# Selected configuration interaction with a rigorous bound on everything left out: 3 electrons in 4 orbitals of the radical cation of digermane with its Ge1–Ge2 bond stretched to 4.55 Å

Ge₂H₆⁺, the radical cation of digermane (SMILES [GeH3][GeH3], with its heavy atoms numbered from the left), with its Ge1–Ge2 bond stretched from 2.60 to 4.55 Å. Bond lengths in Å: Ge1–H5 1.51. We keep 3 electrons in 4 localized ROHF/def2-SVP orbitals of the doublet, and freeze the other 66. Filled in the mean field: 1 = σ(Ge1–H5). Half filled: 2 = σ(Ge1–Ge2). Empty: 3 = σ*(Ge1–Ge2), 4 = σ*(Ge1–H5). The exchange integrals (pq|pq) listed below are rounded up, to keep the repulsion positive.

H = Σ h_pq E_pq + ½ Σ (pq|rs) (E_pq E_rs − δ_qr E_ps), where E_pq = a†_p↑ a_q↑ + a†_p↓ a_q↓. It is defined by these rounded integrals, in units of 5 millihartree, with h_pq = h_qp and (pq|rs) = (qp|rs) = (rs|pq). Any others are zero.
h11 = −306, h22 = −172, h33 = −162, h44 = −174, h12 = 2, h14 = 12, h23 = −33, h24 = −9, h34 = −7
(11|11) = 114, (11|22) = 42, (11|33) = 44, (11|44) = 97, (22|22) = 54, (22|33) = 51, (22|44) = 42, (33|33) = 52, (33|44) = 43, (44|44) = 92
(12|12) = 3, (13|13) = 3, (14|14) = 23, (23|23) = 20, (24|24) = 3, (34|34) = 3
(11|12) = −4, (11|13) = −2, (11|14) = −15, (11|23) = 18, (11|24) = 6, (11|34) = 3, (22|12) = 3, (22|13) = 3, (22|14) = 4, (22|34) = 1, (33|12) = 2, (33|13) = 2, (33|14) = 5, (44|12) = −4, (44|13) = −2, (44|14) = −15, (44|23) = 17, (44|24) = 5, (44|34) = 2
(12|13) = 2, (12|14) = 3, (12|23) = 1, (12|24) = 1, (12|34) = 1, (13|14) = 2, (13|23) = 1, (13|24) = 1, (13|34) = 2, (14|23) = 3, (14|24) = −3, (14|34) = −2, (23|24) = 1, (23|34) = −1, (24|34) = 2

Proved bounds are rounded outwards, and the gaps between them come from the printed numbers. Means, estimates and other approximate numbers below are rounded one at a time, so a list of them can miss its exact total in the last digit, and one that shows as zero may just be small.

Let E be the lowest energy of 3 electrons with total spin 1/2. Diagonalizing H among a few configurations gives an upper bound, and second-order perturbation theory estimates what the others add. The aim is to turn that estimate into a lower bound, without using any matrix element between two of the others. Write n1 = E_11, T12 = E_12 + E_21 and so on.

## A cheap bound that depends only on the occupations

Let δn = n − (2, 1, 0, 0), and let X_pq be δn_p for p = q and T_pq for p < q. Let W = ½ Σ (pq|rs) X_pq X_rs, summed over p ≤ q and r ≤ s. Then H − W is a one-electron operator, which is h plus the mean field's Hartree potential, less its Hartree energy and the self-interaction ½ Σ (pr|rq) E_pq:
H − W = −628 − 107.5 δn1 − 74 δn2 − 62 δn3 + 1.5 δn4 − 1.5 T12 − 0.5 T13 − 0.5 T14 + T23 − 0.5 T24 − 2.5 T34
Completing the square on each T in W leaves a screened repulsion between the δn alone. Rounded, with its diagonal lowered until an exact Cholesky factorization shows that W − W′ is a sum of squares, it is
W′ = 33.5 δn1² + 24.5 δn2² + 24 δn3² + 27 δn4² + 50 δn1 δn2 + 51 δn1 δn3 + 56 δn1 δn4 + 48 δn2 δn3 + 49 δn2 δn4 + 50 δn3 δn4
Squaring a_p ± a_q and its adjoint shows that ±T_pq is at most n_p + n_q, at most 4 − n_p − n_q, and so at most 2. Bound each T in H − W by the first of these if the mean field puts fewer than two electrons in p and q, by the second if it puts more, and otherwise by 2. Then H ≥ M, where
M = −633 − 106 δn1 − 74 δn2 − 65.5 δn3 − 1.5 δn4 + W′

From here on, write the occupations in a row, and measure energies from that of the mean-field determinant 2100, which is −589. M is −44 there, so it is a poor bound by itself. But it is positive for most occupations, and only three of the 16 ways to occupy the orbitals with this spin have M ≤ 0:
2100: −44, 2010: −35, 1200: −4

## Completing the square on the coupling

Let P project on some chosen occupations, with all their spin couplings, and Q on the rest. Take an energy L below the M of all the rest, and let D = Q (M − L) Q and C = Q H P. Then
H − L = (D + C)† D⁻¹ (D + C) + Q (H − M) Q + [P (H − L) P − C† D⁻¹ C].
The first two terms are nonnegative, so E ≥ L whenever the small matrix in brackets is. That matrix is second-order perturbation theory, with M in its denominators in place of the true energies. In each round below, the matrix in brackets was checked to be positive in exact arithmetic, and the upper bound, which is the lowest eigenvalue of PHP rounded up, was checked too. We stop if the two bounds differ by less than 1 millihartree plus 12% of the upper bound's size. Start with P as the occupations just listed.

## Round 1

P has three states. The upper bound is −0.08, and the highest L that works is −7.01. The lowest eigenvector x of the matrix in brackets has its main weights of about 0.40 on 2100 and 0.59 on 1200.
For the main occupations outside P, the table shows the length v of the part of Hx that has them, the mean energy H̄ of that part, and how much it lowers the energy of x in perturbation theory and in the bound. The table has up to ten of them, those for which its last column is largest.

| occupations | v | H̄ | M | v²/(H̄ − L) | v²/(M − L) |
| --- | --- | --- | --- | --- | --- |
| 2001 | 1.04 | 88.0 | 31 | 0.01 | 0.03 |
| 1110 | 18.49 | 102.7 | 3 | 3.12 | 34.15 |
| 1101 | 6.59 | 98.5 | 65 | 0.41 | 0.60 |
| 1020 | 14.79 | 96.0 | 11 | 2.12 | 12.15 |
| 1011 | 1.81 | 151.0 | 74 | 0.02 | 0.04 |
| 1002 | 4.38 | 198.0 | 139 | 0.09 | 0.13 |
| 0210 | 2.86 | 219.0 | 57 | 0.04 | 0.13 |
| 0201 | 12.76 | 206.0 | 115 | 0.76 | 1.33 |
| 0111 | 1.67 | 233.1 | 122 | 0.01 | 0.02 |
| 0102 | 16.82 | 242.0 | 183 | 1.14 | 1.49 |

Summed over everything outside P, with unrounded values, the energy of x is lowered by about 7.74 in perturbation theory and by 50.09 in the bound.
In the table, the difference is largest for 1110 and 1020, so move those into P.

## Round 2

P has six states. The upper bound is −0.12, and the highest L that works is −3.61. The lowest eigenvector x of the matrix in brackets has its main weights of about 0.99 on 2100.

| occupations | v | H̄ | M | v²/(H̄ − L) | v²/(M − L) |
| --- | --- | --- | --- | --- | --- |
| 1101 | 1.42 | 101.8 | 65 | 0.02 | 0.03 |
| 1011 | 3.66 | 146.3 | 74 | 0.09 | 0.17 |
| 1002 | 2.99 | 198.0 | 139 | 0.04 | 0.06 |
| 0210 | 2.36 | 219.0 | 57 | 0.03 | 0.09 |
| 0201 | 2.72 | 206.0 | 115 | 0.04 | 0.06 |
| 0120 | 3.25 | 227.0 | 63 | 0.05 | 0.16 |
| 0111 | 3.08 | 202.0 | 122 | 0.05 | 0.08 |
| 0102 | 22.96 | 242.0 | 183 | 2.15 | 2.82 |
| 0021 | 0.61 | 226.0 | 130 | 0.00 | 0.00 |
| 0012 | 1.56 | 254.0 | 192 | 0.01 | 0.01 |

Summed over everything outside P, with unrounded values, the energy of x is lowered by about 2.46 in perturbation theory and by 3.49 in the bound.
In the table, the difference is largest for 0102, so move that into P.

## Round 3

P has seven states. The upper bound is −2.29, and the highest L that works is −2.95. The lowest eigenvector x of the matrix in brackets has its main weights of about 0.98 on 2100.

| occupations | v | H̄ | M | v²/(H̄ − L) | v²/(M − L) |
| --- | --- | --- | --- | --- | --- |
| 2001 | 0.44 | 88.0 | 31 | 0.00 | 0.01 |
| 1101 | 1.48 | 100.2 | 65 | 0.02 | 0.03 |
| 1011 | 3.36 | 144.6 | 74 | 0.08 | 0.15 |
| 1002 | 3.24 | 198.0 | 139 | 0.05 | 0.07 |
| 0210 | 2.20 | 219.0 | 57 | 0.02 | 0.08 |
| 0201 | 3.13 | 206.0 | 115 | 0.05 | 0.08 |
| 0120 | 2.98 | 227.0 | 63 | 0.04 | 0.13 |
| 0111 | 3.75 | 202.3 | 122 | 0.07 | 0.11 |
| 0021 | 0.52 | 226.0 | 130 | 0.00 | 0.00 |
| 0012 | 1.57 | 254.0 | 192 | 0.01 | 0.01 |

Summed over everything outside P, with unrounded values, the energy of x is lowered by about 0.34 in perturbation theory and by 0.68 in the bound.
In the table, the difference is largest for 1011, 1002, 0210, 0201, 0120 and 0111, so move those into P.

## Round 4

P has 15 states. The upper bound is −2.59, and the highest L that works is −2.65. The lowest eigenvector x of the matrix in brackets has its main weights of about 0.98 on 2100.

Summed over everything outside P, with unrounded values, the energy of x is lowered by about 0.03 in perturbation theory and by 0.05 in the bound.
The two bounds are now close, so stop here.

## Result

So −591.65 ≤ E ≤ −591.59 is proved for this Hamiltonian. The window is 0.06 wide (about 0.30 millihartree), against the 2.59 by which the upper bound lies below the mean-field determinant. Diagonalizing in floating point gives E ≈ −591.63, which isn't part of the proof.

# The same method for 6 electrons in 5 orbitals of acrolein with its H5–C1–C2–C3 dihedral at 50°

Acrolein (C₃H₄O, SMILES C=CC=O, with its heavy atoms numbered from the left), turned about its C1–C2 bond so that the dihedral H5–C1–C2–C3 is 50° (from 0°). Bond lengths in Å: C1–C2 1.33; C2–C3 1.46. We keep 6 electrons in 5 localized RHF/cc-pVDZ orbitals, and freeze the other 24. Filled in the mean field: 1 = σ(C2–C3), 2 = p(O), 3 = π(C1–C2). Empty: 4 = π*(C1–C2), 5 = σ*(C2–C3). The exchange integrals (pq|pq) listed below are rounded up, to keep the repulsion positive.

H = Σ h_pq E_pq + ½ Σ (pq|rs) (E_pq E_rs − δ_qr E_ps), where E_pq = a†_p↑ a_q↑ + a†_p↓ a_q↓. It is defined by these rounded integrals, in millihartree, with h_pq = h_qp and (pq|rs) = (qp|rs) = (rs|pq). Any others are zero.
h11 = −2912, h22 = −2243, h33 = −1992, h44 = −1696, h55 = −1855, h12 = 58, h13 = 55, h14 = −25, h15 = −5, h24 = −5, h25 = −41, h34 = 286, h35 = 5, h45 = 51
(11|11) = 735, (11|22) = 307, (11|33) = 390, (11|44) = 391, (11|55) = 655, (22|22) = 751, (22|33) = 194, (22|44) = 191, (22|55) = 331, (33|33) = 433, (33|44) = 452, (33|55) = 383, (44|44) = 502, (44|55) = 389, (55|55) = 640
(12|12) = 5, (13|13) = 25, (14|14) = 22, (15|15) = 151, (23|23) = 1, (24|24) = 1, (25|25) = 20, (34|34) = 129, (35|35) = 14, (45|45) = 18
(11|12) = 14, (11|13) = −4, (11|14) = 13, (11|15) = −5, (11|24) = 1, (11|25) = 42, (11|34) = −111, (11|45) = 5, (22|12) = −18, (22|14) = 2, (22|15) = −50, (22|24) = 5, (22|25) = −69, (22|34) = −36, (22|45) = 1, (33|12) = 13, (33|13) = −6, (33|14) = 4, (33|15) = 62, (33|23) = −1, (33|24) = −2, (33|25) = 24, (33|34) = −14, (33|35) = −3, (33|45) = 4, (44|12) = 15, (44|13) = −5, (44|14) = 3, (44|15) = 79, (44|23) = −2, (44|24) = −3, (44|25) = 25, (44|34) = 7, (44|35) = −2, (44|45) = 5, (55|12) = 9, (55|13) = −3, (55|14) = 9, (55|15) = −7, (55|24) = 1, (55|25) = 37, (55|34) = −106, (55|45) = 5
(12|15) = 18, (12|25) = 2, (12|34) = −5, (13|14) = −21, (13|15) = 3, (13|23) = 2, (13|24) = −3, (13|35) = 11, (13|45) = −17, (14|15) = −2, (14|23) = −2, (14|24) = 3, (14|25) = 1, (14|34) = −3, (14|35) = −13, (14|45) = 18, (15|24) = −1, (15|25) = 7, (15|34) = −35, (15|35) = 1, (23|34) = −1, (23|35) = 2, (23|45) = −2, (24|25) = −1, (24|34) = −1, (24|35) = −2, (24|45) = 3, (25|34) = −9, (35|45) = −14

Let E be the lowest energy of 6 electrons with total spin 0.

## A cheap bound that depends only on the occupations

Let δn = n − (2, 2, 2, 0, 0), and let X_pq be δn_p for p = q and T_pq for p < q. Let W = ½ Σ (pq|rs) X_pq X_rs, summed over p ≤ q and r ≤ s. Then H − W is a one-electron operator, which is h plus the mean field's Hartree potential, less its Hartree energy and the self-interaction ½ Σ (pr|rq) E_pq:
H − W = −9210 − 517 δn1 − 128 δn2 − 259 δn3 + 36 δn4 + 461.5 δn5 + 72 T12 + 41 T13 + 5 T14 − 0.5 T15 − T23 + 2.5 T24 − 42.5 T25 − 15 T34 − T35 + 67.5 T45
Completing the square on each T in W leaves a screened repulsion between the δn alone. Rounded, with its diagonal lowered until an exact Cholesky factorization shows that W − W′ is a sum of squares, it is
W′ = 245.5 δn1² + 214 δn2² + 183.5 δn3² + 200.5 δn4² + 228.5 δn5² + 414 δn1 δn2 + 340 δn1 δn3 + 355 δn1 δn4 + 449 δn1 δn5 + 312 δn2 δn3 + 331 δn2 δn4 + 414 δn2 δn5 + 375 δn3 δn4 + 343 δn3 δn5 + 362 δn4 δn5
Squaring a_p ± a_q and its adjoint shows that ±T_pq is at most n_p + n_q, at most 4 − n_p − n_q, and so at most 2. Bound each T in H − W by the first of these if the mean field puts fewer than two electrons in p and q, by the second if it puts more, and otherwise by 2. Then H ≥ M, where
M = −9343 − 404 δn1 − 55 δn2 − 217 δn3 − 31.5 δn4 + 394 δn5 + W′

From here on, write the occupations in a row, and measure energies from that of the mean-field determinant 22200, which is −8873. M is −470 there, so it is a poor bound by itself. But it is positive for most occupations, and only seven of the 45 ways to occupy the orbitals with this spin have M ≤ 0:
22200: −470, 22110: −275.5, 22020: −63, 21210: −363, 21120: −161.5, 20220: −89, 12210: −6.5

## Completing the square on the coupling

In each round below, the matrix in brackets was checked to be positive in exact arithmetic, and the upper bound, which is the lowest eigenvalue of PHP rounded up, was checked too. Start with P as the occupations just listed.

## Round 1

P has seven states. The upper bound is −24.4, and the highest L that works is −50.4. The lowest eigenvector x of the matrix in brackets has its main weights of about 0.96 on 22200 and 0.03 on 22020.

| occupations | v | H̄ | M | v²/(H̄ − L) | v²/(M − L) |
| --- | --- | --- | --- | --- | --- |
| 22011 | 18.9 | 1065 | 415.5 | 0.3 | 0.8 |
| 21201 | 3.6 | 903 | 7.5 | 0.0 | 0.2 |
| 21111 | 13.9 | 1324 | 202 | 0.1 | 0.8 |
| 20202 | 19.6 | 2495 | 542 | 0.2 | 0.6 |
| 12120 | 9.6 | 1052 | 199 | 0.1 | 0.4 |
| 12111 | 53.6 | 1481 | 551.5 | 1.9 | 4.8 |
| 11202 | 9.7 | 1856 | 838.5 | 0.0 | 0.1 |
| 02220 | 17.1 | 1783 | 639 | 0.2 | 0.4 |
| 02202 | 148.3 | 2079 | 1226 | 10.3 | 17.2 |
| 02022 | 28.1 | 2744 | 1649 | 0.3 | 0.5 |

Summed over everything outside P, with unrounded values, the energy of x is lowered by about 13.5 in perturbation theory and by 26.1 in the bound.
In the table, the difference is largest for 12111 and 02202, so move those into P.

## Round 2

P has ten states. The upper bound is −36.7, and the highest L that works is −43.1. The lowest eigenvector x of the matrix in brackets has its main weights of about 0.95 on 22200 and 0.04 on 22020.

| occupations | v | H̄ | M | v²/(H̄ − L) | v²/(M − L) |
| --- | --- | --- | --- | --- | --- |
| 22011 | 22.9 | 1065 | 415.5 | 0.5 | 1.1 |
| 21201 | 6.8 | 903 | 7.5 | 0.0 | 0.9 |
| 21111 | 17.9 | 1293 | 202 | 0.2 | 1.3 |
| 20202 | 19.1 | 2495 | 542 | 0.1 | 0.6 |
| 12120 | 16.7 | 1052 | 199 | 0.3 | 1.2 |
| 12102 | 10.4 | 1770 | 1038 | 0.1 | 0.1 |
| 11202 | 17.2 | 1856 | 838.5 | 0.2 | 0.3 |
| 02220 | 16.6 | 1783 | 639 | 0.2 | 0.4 |
| 02211 | 11.6 | 1767 | 865.5 | 0.1 | 0.1 |
| 02022 | 41.8 | 2744 | 1649 | 0.6 | 1.0 |

Summed over everything outside P, with unrounded values, the energy of x is lowered by about 2.4 in perturbation theory and by 7.5 in the bound.
In the table, the difference is largest for 22011, 21201, 21111, 20202, 12120, 02220 and 02022, so move those into P.

## Round 3

P has 18 states. The upper bound is −38.2, and the highest L that works is −39.4. The lowest eigenvector x of the matrix in brackets has its main weights of about 0.96 on 22200 and 0.04 on 22020.

Summed over everything outside P, with unrounded values, the energy of x is lowered by about 0.5 in perturbation theory and by 1.1 in the bound.
The two bounds are now close, so stop here.

## Result

So −8912.4 ≤ E ≤ −8911.2 is proved for this Hamiltonian. The window is 1.2 millihartree wide, against the 38.2 by which the upper bound lies below the mean-field determinant. Diagonalizing in floating point gives E ≈ −8911.7, which isn't part of the proof.

# The same method for 6 electrons in 5 orbitals of acrolein with its H5–C1–C2–C3 dihedral at 80°

Acrolein (C₃H₄O, SMILES C=CC=O, with its heavy atoms numbered from the left), turned about its C1–C2 bond so that the dihedral H5–C1–C2–C3 is 80° (from 0°). Bond lengths in Å: C1–C2 1.33; C2–C3 1.46. We keep 6 electrons in 5 localized RHF/cc-pVDZ orbitals, and freeze the other 24. Filled in the mean field: 1 = σ(C2–C3), 2 = p(O), 3 = π(C1–C2). Empty: 4 = π*(C1–C2), 5 = σ*(C2–C3). The exchange integrals (pq|pq) listed below are rounded up, to keep the repulsion positive.

H = Σ h_pq E_pq + ½ Σ (pq|rs) (E_pq E_rs − δ_qr E_ps), where E_pq = a†_p↑ a_q↑ + a†_p↓ a_q↓. It is defined by these rounded integrals, in millihartree, with h_pq = h_qp and (pq|rs) = (qp|rs) = (rs|pq). Any others are zero.
h11 = −2904, h22 = −2241, h33 = −1998, h44 = −1698, h55 = −1873, h12 = −61, h13 = 89, h14 = −44, h15 = 1, h23 = 2, h24 = 9, h25 = 43, h34 = 290, h35 = 4, h45 = 79
(11|11) = 728, (11|22) = 306, (11|33) = 400, (11|44) = 382, (11|55) = 651, (22|22) = 747, (22|33) = 201, (22|44) = 191, (22|55) = 334, (33|33) = 425, (33|44) = 443, (33|55) = 390, (44|44) = 501, (44|55) = 377, (55|55) = 637
(12|12) = 5, (13|13) = 28, (14|14) = 21, (15|15) = 151, (23|23) = 1, (24|24) = 2, (25|25) = 22, (34|34) = 124, (35|35) = 15, (45|45) = 16
(11|12) = −13, (11|13) = −7, (11|14) = 23, (11|15) = −4, (11|23) = −1, (11|24) = −2, (11|25) = −43, (11|34) = −109, (11|35) = 2, (11|45) = 9, (22|12) = 18, (22|13) = −1, (22|14) = 5, (22|15) = −51, (22|24) = −12, (22|25) = 72, (22|34) = −36, (22|35) = 1, (33|12) = −13, (33|13) = −9, (33|14) = 6, (33|15) = 59, (33|23) = 2, (33|24) = 4, (33|25) = −25, (33|34) = −22, (33|35) = −4, (33|45) = 7, (44|12) = −15, (44|13) = −8, (44|14) = 4, (44|15) = 75, (44|23) = 3, (44|24) = 6, (44|25) = −24, (44|34) = 17, (44|35) = −4, (44|45) = 9, (55|12) = −8, (55|13) = −5, (55|14) = 17, (55|15) = −10, (55|23) = −1, (55|24) = −2, (55|25) = −38, (55|34) = −103, (55|35) = 1, (55|45) = 8
(12|14) = −1, (12|15) = −19, (12|24) = −1, (12|25) = 2, (12|34) = 5, (13|14) = −22, (13|15) = 6, (13|23) = −2, (13|24) = 3, (13|35) = 11, (13|45) = −16, (14|15) = −3, (14|23) = 2, (14|24) = −3, (14|25) = −1, (14|34) = −7, (14|35) = −12, (14|45) = 16, (15|23) = −1, (15|24) = 3, (15|25) = −7, (15|34) = −33, (15|35) = 1, (15|45) = 2, (23|34) = 2, (23|35) = −2, (23|45) = 2, (24|25) = −2, (24|34) = 3, (24|35) = 2, (24|45) = −2, (25|34) = 9, (25|45) = −1, (34|45) = −2, (35|45) = −13

Let E be the lowest energy of 6 electrons with total spin 0.

## A cheap bound that depends only on the occupations

Let δn = n − (2, 2, 2, 0, 0), and let X_pq be δn_p for p = q and T_pq for p < q. Let W = ½ Σ (pq|rs) X_pq X_rs, summed over p ≤ q and r ≤ s. Then H − W is a one-electron operator, which is h plus the mean field's Hartree potential, less its Hartree energy and the self-interaction ½ Σ (pr|rq) E_pq:
H − W = −9161 − 502.5 δn1 − 121.5 δn2 − 242.5 δn3 + 2 δn4 + 456.5 δn5 − 73.5 T12 + 66 T13 + 10 T14 + 1.5 T15 + 1.5 T23 − 8 T24 + 45.5 T25 − 24 T34 + 1.5 T35 + 105 T45
Completing the square on each T in W leaves a screened repulsion between the δn alone. Rounded, with its diagonal lowered until an exact Cholesky factorization shows that W − W′ is a sum of squares, it is
W′ = 227.5 δn1² + 200.5 δn2² + 173.5 δn3² + 194.5 δn4² + 218 δn5² + 405 δn1 δn2 + 343 δn1 δn3 + 354 δn1 δn4 + 422 δn1 δn5 + 325 δn2 δn3 + 342 δn2 δn4 + 417 δn2 δn5 + 359 δn3 δn4 + 339 δn3 δn5 + 355 δn4 δn5
Squaring a_p ± a_q and its adjoint shows that ±T_pq is at most n_p + n_q, at most 4 − n_p − n_q, and so at most 2. Bound each T in H − W by the first of these if the mean field puts fewer than two electrons in p and q, by the second if it puts more, and otherwise by 2. Then H ≥ M, where
M = −9342 − 363 δn1 − 46.5 δn2 − 175 δn3 − 103 δn4 + 351.5 δn5 + W′

From here on, write the occupations in a row, and measure energies from that of the mean-field determinant 22200, which is −8826. M is −516 there, so it is a poor bound by itself. But it is positive for most occupations, and only 13 of the 45 ways to occupy the orbitals with this spin have M ≤ 0:
22200: −516, 22110: −435, 22020: −336, 21210: −519.5, 21201: −116.5, 21120: −425.5, 21111: −36.5, 20220: −417, 20211: −123, 20121: −30, 12210: −188, 12120: −88, 11220: −93.5

## Completing the square on the coupling

In each round below, the matrix in brackets was checked to be positive in exact arithmetic, and the upper bound, which is the lowest eigenvalue of PHP rounded up, was checked too. Start with P as the occupations just listed.

## Round 1

P has 14 states. The upper bound is −26.1, and the highest L that works is −64.5. The lowest eigenvector x of the matrix in brackets has its main weights of about 0.94 on 22200 and 0.06 on 22020.

| occupations | v | H̄ | M | v²/(H̄ − L) | v²/(M − L) |
| --- | --- | --- | --- | --- | --- |
| 22101 | 5.0 | 729 | 63 | 0.0 | 0.2 |
| 22011 | 39.2 | 967 | 148 | 1.5 | 7.2 |
| 20202 | 25.0 | 2442 | 286 | 0.2 | 1.8 |
| 12111 | 55.1 | 1360 | 308 | 2.1 | 8.2 |
| 12021 | 11.4 | 1715 | 412 | 0.1 | 0.3 |
| 11211 | 12.3 | 1577 | 207.5 | 0.1 | 0.6 |
| 11202 | 9.6 | 1812 | 623.5 | 0.0 | 0.1 |
| 02220 | 20.7 | 1711 | 276 | 0.2 | 1.3 |
| 02202 | 145.7 | 2035 | 1007 | 10.1 | 19.8 |
| 02022 | 36.7 | 2615 | 1207 | 0.5 | 1.1 |

Summed over everything outside P, with unrounded values, the energy of x is lowered by about 15.1 in perturbation theory and by 40.8 in the bound.
In the table, the difference is largest for 22011, 12111 and 02202, so move those into P.

## Round 2

P has 18 states. The upper bound is −39.8, and the highest L that works is −46.2. The lowest eigenvector x of the matrix in brackets has its main weights of about 0.94 on 22200 and 0.05 on 22020.

| occupations | v | H̄ | M | v²/(H̄ − L) | v²/(M − L) |
| --- | --- | --- | --- | --- | --- |
| 22002 | 15.4 | 1710 | 747 | 0.1 | 0.3 |
| 20202 | 26.0 | 2442 | 286 | 0.3 | 2.0 |
| 20022 | 4.9 | 3006 | 462 | 0.0 | 0.0 |
| 12102 | 15.3 | 1724 | 819 | 0.1 | 0.3 |
| 12021 | 9.2 | 1715 | 412 | 0.0 | 0.2 |
| 11211 | 12.8 | 1587 | 207.5 | 0.1 | 0.6 |
| 11202 | 17.8 | 1812 | 623.5 | 0.2 | 0.5 |
| 02220 | 19.5 | 1711 | 276 | 0.2 | 1.2 |
| 02211 | 18.6 | 1697 | 584 | 0.2 | 0.5 |
| 02022 | 44.2 | 2615 | 1207 | 0.7 | 1.6 |

Summed over everything outside P, with unrounded values, the energy of x is lowered by about 2.1 in perturbation theory and by 7.5 in the bound.
In the table, the difference is largest for 20202, 11211, 02220 and 02022, so move those into P.

## Round 3

P has 23 states. The upper bound is −40.8, and the highest L that works is −43.1. The lowest eigenvector x of the matrix in brackets has its main weights of about 0.94 on 22200 and 0.05 on 22020.

Summed over everything outside P, with unrounded values, the energy of x is lowered by about 0.9 in perturbation theory and by 2.4 in the bound.
The two bounds are now close, so stop here.

## Result

So −8869.1 ≤ E ≤ −8866.8 is proved for this Hamiltonian. The window is 2.3 millihartree wide, against the 40.8 by which the upper bound lies below the mean-field determinant. Diagonalizing in floating point gives E ≈ −8867.7, which isn't part of the proof.